Exactly solvable pieces for the spin-1/2 Heisenberg model on a 1/4-depleted square lattice, J = (3/4, 1/2, 1, 1)

Spins 1/2 sit on an infinite square lattice with 1/4 of its sites removed. Its 2D cell has twelve sites (A1 to A4, B1 to B8), and B5(−1,0) is B5 shifted by (−1,0) cells. Each cell's 20 bonds form four symmetry classes:
class 1, J₁ = 3/4: A1–B1, A1–B3, A2–B2, A2–B4, A3–B5, A3–B7, A4–B6, A4–B8 (making three-site paths)
class 2, J₂ = 1/2: B1–B2, B3–B7, B4–B6, B5–B8 (making dimers)
class 3, J₃ = 1: A1–A2, A1–A3, A2–A4, A3–A4 (making squares)
class 4, J₄ = 1: B1–B5(−1,0), B2–B8(−1,0), B3–B4(0,−1), B6–B7(0,1) (making dimers)
H = Σ J Sᵢ·Sⱼ counts each bond once, with ħ = 1. Bound the ground-state energy per site, e.

Decimal bounds are rounded outwards (lower ones down, upper ones up). Gaps and percentages come from the printed numbers.

Let cₖ be the mean of ⟨S·S⟩ over class k. The classes have 2/3, 1/3, 1/3 and 1/3 bonds per site, so e = (1/2)c₁ + (1/6)c₂ + (1/3)c₃ + (1/3)c₄. An operator inequality on a small piece, averaged over its symmetry copies, constrains c₁, c₂, c₃ and c₄ in any state. Minimizing e under such constraints gives a lower bound. A piece's sites are numbered as listed, and a sum of spins shares its letter with its quantum number.

Single bonds allow −3/4 ≤ c₁, c₂, c₃, c₄ ≤ 1/4, so e ≥ −1, with the optimum c = (−3/4, −3/4, −3/4, −3/4).

Stars.
(a) On the two-arm star {B1, A1, B5(−1,0)}, K = S₂+S₃ and T = S₁+K give S₁·K = (1/2)T(T+1) − (1/2)K(K+1) − 3/8, with minimum −1 at (K, T) = (1, 1/2) (next 0 at (0, 1/2), then 1/2 at (1, 3/2)). Its bonds 1–2 (class 1) and 1–3 (class 4) give c₁ + c₄ ≥ −1, which the last optimum's −3/2 violates.
(b) On the three-arm star {A1, A2, A3, B1}, K = S₂+S₃+S₄ and T = S₁+K give S₁·K = (1/2)T(T+1) − (1/2)K(K+1) − 3/8, with minimum −5/4 at (K, T) = (3/2, 1) (next −3/4 at (1/2, 0), then 1/4 at (1/2, 1)). Its bonds 1–4 (class 1) and 1–2, 1–3 (class 3) give c₁ + 2c₃ ≥ −5/4, which the last optimum's −9/4 violates.
(c) The three-arm star {B1, A1, B2, B5(−1,0)} has the levels of (b). Its bonds 1–2 (class 1), 1–3 (class 2) and 1–4 (class 4) give c₁ + c₂ + c₄ ≥ −5/4, which the last optimum's −9/4 violates.
By (a), (b) and (c), e = (1/6)(c₁ + c₄) + (1/6)(c₁ + 2c₃) + (1/6)(c₁ + c₂ + c₄) ≥ −1/6 − 5/24 − 5/24 = −7/12, now at c = (−1/4, −1/4, −1/2, −3/4).

Complete multipartite pieces.
(d) On the square {A1, A4, A2, A3} (opposite corners first), K = S₁+S₂, L = S₃+S₄ and T = K+L give K·L = (1/2)T(T+1) − (1/2)L(L+1) − (1/2)K(K+1), with minimum −2 at (K, L, T) = (1, 1, 0) (next −1 at (1, 1, 1)). Its four bonds of class 3 give 4c₃ ≥ −2, which the last optimum's −2 just meets.
They gain nothing, as c = (−1/4, −1/4, −1/2, −3/4) still satisfies all 3 inequalities kept for these pieces. The others are 2c₁ + c₂ + c₃ ≥ −2, from equal weights on the square {A1, B2, A2, B1} (opposite corners first); and 2c₂ + 2c₄ ≥ −2, from equal weights on the square {B1, B8(−1,0), B2, B5(−1,0)} (opposite corners first).

Trial states give upper bounds.
Put A2, A3, B1, B3, B6 and B8 down and A1, A4, B2, B4, B5 and B7 up in every cell. Then 8 of 8, 4 of 4, 4 of 4 and 4 of 4 bonds are antiparallel, so c = (−1/4, −1/4, −1/4, −1/4) and e ≤ −1/3 < −0.3333.
On each antiparallel bond, with i up and j down, now apply exp(−2iθ SˣᵢSʸⱼ), and write s = sin θ, u = cos θ. These gates commute, and a partner of spin S shortens a site's mean spin by u^(2S). Summing 2S over a site's partners gives m = 4 (A1, A2, A3, A4) and 3 (B1, B2, B3, B4, B5, B6, B7, B8). With g = uᵐ⁻¹, a gated bond's ⟨S·S⟩ is multiplied by gᵢgⱼ + s(gᵢ + gⱼ):
  c₁ = −(1/4)u⁵ − (1/4)su² − (1/4)su³
  c₂ = −(1/4)u⁴ − (1/2)su²
  c₃ = −(1/4)u⁶ − (1/2)su³
  c₄ = −(1/4)u⁴ − (1/2)su²
At s = 0.31, c ≈ (−0.3308, −0.3444, −0.3178, −0.3444) and e ≤ −0.4435.
Or isolate the square {A1, A4, A2, A3} and the bonds {B1, B5(−1,0)}, {B2, B8(−1,0)}, {B3, B4(0,−1)} and {B6, B7(0,1)}, repeated in every cell. Rotation-averaged ground states make all other bonds vanish. On {A1, A4, A2, A3}, the levels are those of (d). So e ≤ (−2 − 4 × 3/4)/12 = −5/12 < −0.4166.

Each row keeps the pieces above it, except in the last column. Gaps run from the exact fractions above to the −0.4435 of the gated state, relative to its magnitude.
pieces added | inequalities kept for these pieces (the strongest for each left side) | e ≥ | gap | e ≥ from these and single bonds
single bonds | 8 | −1.0000 | 125% | −1.0000
stars | 9 | −0.5834 | 32% | −0.5834
complete multipartite pieces | 3 | −0.5834 | 32% | −0.7917
The last column also rests on:
  for complete multipartite pieces, e = (1/6)c₁ + (1/3)c₄ + (1/24)(4c₃) + (1/6)(2c₁ + c₂ + c₃) ≥ −1/8 − 1/4 − 1/12 − 1/3 = −19/24
Of the inequalities kept in all rows together, six aren't printed above, as no bound in the table needs them.

So −0.5834 ≤ e ≤ −0.4435. The gated state leaves slack 0.3248 in (a), 0.2836 in (b) and 0.2304 in (c). Multiplied by 1/6, 1/6 and 1/6, that is 39%, 34% and 27% of the gap of 0.1399. With e ≤ −0.4435, single bonds and the lettered inequalities force c₁ ≤ 0.170; −0.500 ≤ c₃ ≤ 0.170.

Varying J₁ alone also uses:
  2c₁ ≥ −1, from equal weights on the two-arm star {A1, B1, B3}
  c₂ + c₄ ≥ −1, from equal weights on the two-arm star {B1, B2, B5(−1,0)}
  2c₁ + 2c₃ ≥ −3/2, from equal weights on the four-arm star {A1, A2, A3, B1, B3}
The bound is then a broken line:
J₁ | optimal c | e ≥
0 to 1 | (−1/4, −1/4, −1/2, −3/4) | −11/24 − (1/6)J₁
1 to 2 | (−1/2, −1/4, −1/4, −1/2) | −7/24 − (1/3)J₁